Order of two Bloch levels at k = (0, 1/2, 0) in a monoclinic lattice with space group Pm

A particle in the infinite continuum has H = −∇² + V, with

V = −0.1 C₁ − 0.1 C₂ − 0.05 C₃ + 0.05 C₄
C₁ = cos x
C₂ = sin x
C₃ = cos z
C₄ = cos x cos y

The coordinates are the phases bᵢ·r of the cell's reciprocal basis, so ∇² = ∂x² + 0.5∂x∂z + 1.25∂y² + 1.5∂z², with energies in units of ħ²b₁²/2m. Reciprocal vectors G = (h, j, l) have integer entries, and |G|² = h² + 0.5hl + 1.25j² + 1.5l².

At Bloch vector k = (0, 1/2, 0), sector A is even under (x, y, z) → (x, −y, z). Sector B is odd under (x, −y, z). Bound their lowest levels, E_A and E_B, and Δ = E_B − E_A.

Bounds are rounded outwards (lower ones down, upper ones up). Percentages, and bounds on Δ for this V, come from the printed numbers.

Term by term V ≥ −(0.1×1 + 0.1×1 + 0.05×1 + 0.05×1) = −0.3, and subdividing the cell proves V ≥ v = −0.231.

Sector A has symmetrized waves of kinetic energy 0.3125, 1.3125, 1.3125, …, of which ten are needed.

function | kinetic energy t | mean square
f₁ = cos(y/2) | 0.3125 | 1/2
f₂ = cos x cos(y/2) | 1.3125 | 1/4
f₃ = sin x cos(y/2) | 1.3125 | 1/4
f₄ = cos(y/2) cos z | 1.8125 | 1/4
f₅ = sin(x − z) cos(y/2) | 2.3125 | 1/4
f₆ = sin(x + z) cos(y/2) | 3.3125 | 1/4
f₇ = cos x cos(3y/2) | 3.8125 | 1/4
f₈ = cos 2x cos(y/2) | 4.3125 | 1/4
f₉ = sin 2x cos(y/2) | 4.3125 | 1/4
f₁₀ = sin 2x cos(3y/2) | 6.8125 | 1/4

C₁f₁ = f₂
C₂f₁ = f₃
C₃f₁ = f₄
C₄f₁ = (1/2) f₂ + (1/2) f₇
Vf₁ = −0.075 f₂ − 0.1 f₃ − 0.05 f₄ + 0.025 f₇
C₁f₃ = (1/2) f₉
C₂f₃ = (1/2) f₁ − (1/2) f₈
C₃f₃ = (1/2) f₅ + (1/2) f₆
C₄f₃ = (1/4) f₉ + (1/4) f₁₀
Vf₃ = −0.05 f₁ − 0.025 f₅ − 0.025 f₆ + 0.05 f₈ − 0.0375 f₉ + 0.0125 f₁₀

So f₁ has energy θ = 0.3125, and squared couplings (after normalization) w₂ = 0.075²/2 = 0.0028125, w₃ = 0.1²/2 = 0.005, w₄ = 0.05²/2 = 0.00125 and w₇ = 0.025²/2 = 0.0003125. Orthogonal to f₁ and f₃, H ≥ t + v ≥ 1.3125 − 0.231 = 1.0815. So E = 0.3028 is a lower bound if the Schur complement of H − E on f₁ and f₃ is nonnegative. Each other function lowers that by at most the product of its couplings over t + v − E, which leaves 1/2 × [[a, b], [b, c]], with
a = 0.0097 − 0.0028125/0.7787 − 0.00125/1.2787 − 0.0003125/3.2787 ≥ 0.00501
c = 0.50485 − 0.0003125/1.7787 − 0.0003125/2.7787 − (1/512)/3.7787 − (1/12800)/6.2787 ≥ 0.50403
b = −0.05
As a > 0 and ac ≥ b², E_A ≥ 0.3028. From above, f₁ + u f₃ has energy (0.3125 − 0.1 u + 0.65625 u²)/(1 + 0.5 u²), and u = 0.1 gives E_A ≤ 0.3076.

Sector B starts at t = 0.3125, 1.3125, 1.3125, …, of which eleven are needed.

function | t | mean square
g₁ = sin(y/2) | 0.3125 | 1/2
g₂ = sin x sin(y/2) | 1.3125 | 1/4
g₃ = cos x sin(y/2) | 1.3125 | 1/4
g₄ = sin(y/2) cos z | 1.8125 | 1/4
g₅ = cos(x − z) sin(y/2) | 2.3125 | 1/4
g₆ = sin(3y/2) | 2.8125 | 1/2
g₇ = cos(x + z) sin(y/2) | 3.3125 | 1/4
g₈ = cos x sin(3y/2) | 3.8125 | 1/4
g₉ = sin 2x sin(y/2) | 4.3125 | 1/4
g₁₀ = cos 2x sin(y/2) | 4.3125 | 1/4
g₁₁ = cos 2x sin(3y/2) | 6.8125 | 1/4

C₁g₁ = g₃
C₂g₁ = g₂
C₃g₁ = g₄
C₄g₁ = −(1/2) g₃ + (1/2) g₈
Vg₁ = −0.1 g₂ − 0.125 g₃ − 0.05 g₄ + 0.025 g₈
C₁g₃ = (1/2) g₁ + (1/2) g₁₀
C₂g₃ = (1/2) g₉
C₃g₃ = (1/2) g₅ + (1/2) g₇
C₄g₃ = −(1/4) g₁ + (1/4) g₆ − (1/4) g₁₀ + (1/4) g₁₁
Vg₃ = −0.0625 g₁ − 0.025 g₅ + 0.0125 g₆ − 0.025 g₇ − 0.05 g₉ − 0.0625 g₁₀ + 0.0125 g₁₁

Here θ = 0.3125, and w₂ = 0.1²/2 = 0.005, w₃ = 0.125²/2 = 0.0078125, w₄ = 0.05²/2 = 0.00125 and w₈ = 0.025²/2 = 0.0003125. Keeping g₁ and g₃, with E = 0.2973 below 1.3125 − 0.231:
a = 0.0152 − 0.005/0.7842 − 0.00125/1.2842 − 0.0003125/3.2842 ≥ 0.00775
c = 0.5076 − 0.0003125/1.7842 − (1/6400)/2.2842 − 0.0003125/2.7842 − (41/12800)/3.7842 − (1/12800)/6.2842 ≥ 0.50638
b = −0.0625
As a > 0 and ac ≥ b², E_B ≥ 0.2973. From above, g₁ + u g₃ has energy (0.3125 − 0.125 u + 0.65625 u²)/(1 + 0.5 u²), and u = 0.12 gives E_B ≤ 0.3048.

So far −0.0103 ≤ Δ ≤ 0.002, which leaves the order open. Now let P project on a sector's n functions of least kinetic energy, listed above or not. Ritz's upper bound ignores the rest. Schur's lower bound keeps the couplings to them, but lowers V to −0.231 among them. Aronszajn's lowers W = V + 0.231 ≥ 0 to WP(PWP)⁻¹PW, and also bounds the second level, which Temple's inequality needs.

sector | n | Ritz (upper) | Schur | Aronszajn | Temple | (upper − best lower)/splitting | time
A | 1 | 0.313 | 0.301 | 0.301 | 0.300 | 244% | 6 ms
A | 3 | 0.3048 | 0.3036 | 0.3036 | 0.3031 | 24% | 8 ms
A | 7 | 0.30392 | 0.30381 | 0.30381 | 0.30356 | 2.2% | 4 ms
A | 16 | 0.30381791 | 0.30381742 | 0.30381742 | 0.30381507 | 0.010% | 5 ms
A | 37 | 0.30381745 | 0.30381744 | 0.30381744 | 0.30381743 | 0.00020% | 7 ms
B | 1 | 0.313 | 0.295 | 0.296 | 0.293 | 346% | 4 ms
B | 3 | 0.2999 | 0.2987 | 0.2987 | 0.2982 | 24% | 4 ms
B | 7 | 0.29903 | 0.29889 | 0.29889 | 0.29861 | 2.8% | 4 ms
B | 16 | 0.29890502 | 0.29890436 | 0.29890437 | 0.29890117 | 0.013% | 5 ms
B | 37 | 0.29890440 | 0.29890439 | 0.29890439 | 0.29890435 | 0.00020% | 7 ms

Hence −0.00491306 ≤ Δ ≤ −0.00491304, and B is lower. Among all the levels at this k (uncertified), E_A is band 2 and E_B is band 1.

First-order perturbation theory gives Δ = 0, missing the splitting. Second order gives 0.3125 − 0.0078125/1 − 0.00125/1.5 − 0.0003125/3.5 ≈ 0.303765 for A, which is provably too low, by about 1.1% of |Δ|. For B it gives 0.3125 − 0.0128125/1 − 0.00125/1.5 − 0.0003125/3.5 ≈ 0.298765, which is provably too low, by about 2.8% of |Δ|.

With λV in place of V, the two unrounded second-order sums predict Δ ≈ −0.005 λ².

λ | predicted | certified Δ
−1 | −0.00500 | [−0.00492, −0.00491]
0.25 | −0.000313 | [−0.000313, −0.000312]
0.5 | −0.00125 | [−0.00125, −0.00124]
1 | −0.00500 | [−0.00492, −0.00491]
2 | −0.0200 | [−0.0188, −0.0187]
4 | −0.0800 | [−0.0641, −0.0640]